Lehmann's bounds on two ¹A′ levels of BeHeH⁵⁺ (isosceles triangle with apex angle 90°, R = 1 bohr)

Two electrons move in the continuum around fixed nuclei: Be and H are each a distance R from He, at an angle of 90°, where R = 1. In atomic units Ĥ = h₁ + h₂ + 1/r₁₂, with h = −∇²/2 − 4/r_Be − 2/r_He − 1/r_H. Energies omit the nuclear repulsion, 2/1 + 8/1 + 4/1.4142 ≈ 12.828. The point group is Cs, with Be at (0.45, 0, 0), He at (−0.50, −0.32, 0) and H at (−0.81, 0.63, 0). In the sector ¹A′ (totally symmetric), the levels are E₀ ≤ E₁ ≤ …, with each multiplet counted once. Enclose the lowest few together.

Energy bounds are rounded outwards (lower ones and ρ down, upper ones up), and certified gaps are rounded up. The height above E₀ and its percentage come from the printed bounds.

The states of h below −1.82 are counted by the eigenvalues above 1 of its Birman–Schwinger kernel. Expanding that in 1518 Sturmians, with a bound on the rest, shows that eigenvalue number 15 is at most 0.966, so there are only 14: 10×a′ + 4×a″. Gaussian orbitals |i⟩ approximate those, and 6×a′ + 3×a″ more allow for correlation. Bounds on their residuals prove h ≥ Σ eᵢ|i⟩⟨i| − 1.82(1 − P), where P projects on all 23. These are the main ones used below, with their radius about the centre of charge, their mean inverse distance from each kind of centre (which shows where they sit) and their e:

orbital | √⟨r²⟩ | ⟨1/r_Be⟩ | ⟨1/r_He⟩ | ⟨1/r_H⟩ | e
1a′ | 0.597 | 3.93 | 1.08 | 0.73 | −10.779
2a′ | 0.843 | 1.26 | 2.27 | 1.09 | −6.398
3a′ | 1.11 | 1.06 | 1.02 | 1.12 | −4.557
4a′ | 1.5 | 1.10 | 0.68 | 0.55 | −3.693
5a′ | 1.5 | 0.88 | 0.83 | 1.10 | −3.086
6a′ | 1.5 | 0.90 | 0.99 | 0.76 | −2.979
7a′ | 1.9 | 0.67 | 0.78 | 0.57 | −2.647

Without repulsion a configuration has its bare energy, the sum of its e. A state with an electron outside P is only known to lie above −10.779 − 1.82 = −12.599, a ceiling on every bound from these orbitals. Bazley's projection restores part of the repulsion: by Cauchy–Schwarz, 1/r₁₂ is at least the operator that is (Q r₁₂ Q)⁻¹ on a set Q of configurations and 0 elsewhere, so that replacement lowers every level.

Alone in Q, a configuration is lifted by 1/⟨r₁₂⟩, which is less than its true ⟨1/r₁₂⟩, while the others stay at their bare energies. The lowest few are:

sector | configuration | bare | ⟨r₁₂⟩ | bare + 1/⟨r₁₂⟩ | ⟨1/r₁₂⟩
¹A′ | (1a′)² | −10.779 − 10.779 = −21.558 | 0.5611 | −19.78 | 2.45
¹A′ | 1a′ 2a′ | −10.779 − 6.398 = −17.177 | 1.039 | −16.21 | 1.30
¹A′ | 1a′ 3a′ | −10.779 − 4.557 = −15.336 | 1.151 | −14.47 | 1.12
¹A′ | 1a′ 4a′ | −10.779 − 3.693 = −14.472 | 1.316 | −13.71 | 1.06
¹A′ | 1a′ 5a′ | −10.779 − 3.086 = −13.865 | 1.627 | −13.25 | 0.863
¹A′ | 1a′ 6a′ | −10.779 − 2.979 = −13.758 | 1.449 | −13.07 | 0.915
¹A′ | 1a′ 7a′ | −10.779 − 2.647 = −13.426 | 1.923 | −12.91 | 0.661

That projection supplies a ρ ≤ Eₙ. Take the lowest n Ritz functions ψ of K correlated Gaussians, with upper bounds λ and residuals r = (Ĥ − λ)ψ. If their matrix of (Ĥ − x)(Ĥ − ρ) has k negative eigenvalues, then at least k levels lie between x and ρ, so Eₙ₋ₖ > x. That is Lehmann's bound. Even with half its kinetic energy, h is certified to stay above −20. So with T the electrons' kinetic energy and any s > 0, Ĥ + c ≥ (T + s)/2 for c = 40 + s/2. Dividing the product by Ĥ + c gives a weighted bound, in which (ρ + c)μ takes the place of ‖r‖² when x is near λ, for a certified μ ≥ 2⟨r|(T + s)⁻¹|r⟩. For comparison, "one by one" estimates the gap from applying that to single functions from the top down, each taking as its ρ the better of the result for the level above and Bazley's bound on it.

¹A′ has 16·17/2 (a′⊗a′) + 7·8/2 (a″⊗a″) = 164 configurations. With Q made from the lowest orbitals:

orbitals | size of Q | E₀ ≥ | E₁ ≥ | E₂ ≥
1 | 1 | −19.776 | −17.177 | −15.336
2 | 3 | −19.729 | −16.158 | −15.336
3 | 6 | −19.726 | −16.155 | −14.472
4 | 7 | −19.722 | −16.154 | −14.472
6 | 16 | −19.677 | −16.124 | −14.454
9 | 31 | −19.670 | −16.104 | −14.445
14 | 65 | −19.659 | −16.101 | −14.417
18 | 106 | −19.611 | −16.037 | −14.409
23 | 164 | −19.477 | −16.003 | −14.356

Take n = 2, ρ = −14.356, s = 10 and c = 45. In brackets is each Ritz value's gap to its weighted lower bound, with both rounded outwards:

K | λ₀ | λ₁ | seconds
8 | −19.162 (1.519) | −15.766 (4.188) | 0.5
16 | −19.255 (0.283) | −15.862 (1.935) | 0.9
32 | −19.271 (0.057) | −15.908 (0.420) | 1.9
64 | −19.274 (0.011) | −15.918 (0.059) | 5.2
128 | −19.2748 (0.0014) | −15.9192 (0.0064) | 15
256 | −19.27495 (0.00016) | −15.91933 (0.00084) | 51

At K = 256, the certified gaps compare with the estimates from the matrix's diagonal alone:

level | ‖r‖²/(ρ − λ) | unweighted gap | μ(ρ + c)/(ρ − λ) | weighted gap | one by one
E₀ | 1.81/4.91895 ≈ 0.37 | 0.38 | 2.34×10⁻⁵·30.644/4.91895 ≈ 0.00015 | 0.00016 | 0.00020
E₁ | 1.70/1.56333 ≈ 1.1 | 1.1 | 4.25×10⁻⁵·30.644/1.56333 ≈ 0.00083 | 0.00084 | 0.00083

level | leading configurations (uncertified) | best enclosure | height above E₀
E₀ | (1a′)² 97% | [−19.27511, −19.27495] | —
E₁ | 1a′ 2a′ 96% | [−15.92017, −15.91933] | [3.35478, 3.35578] (±0.015%)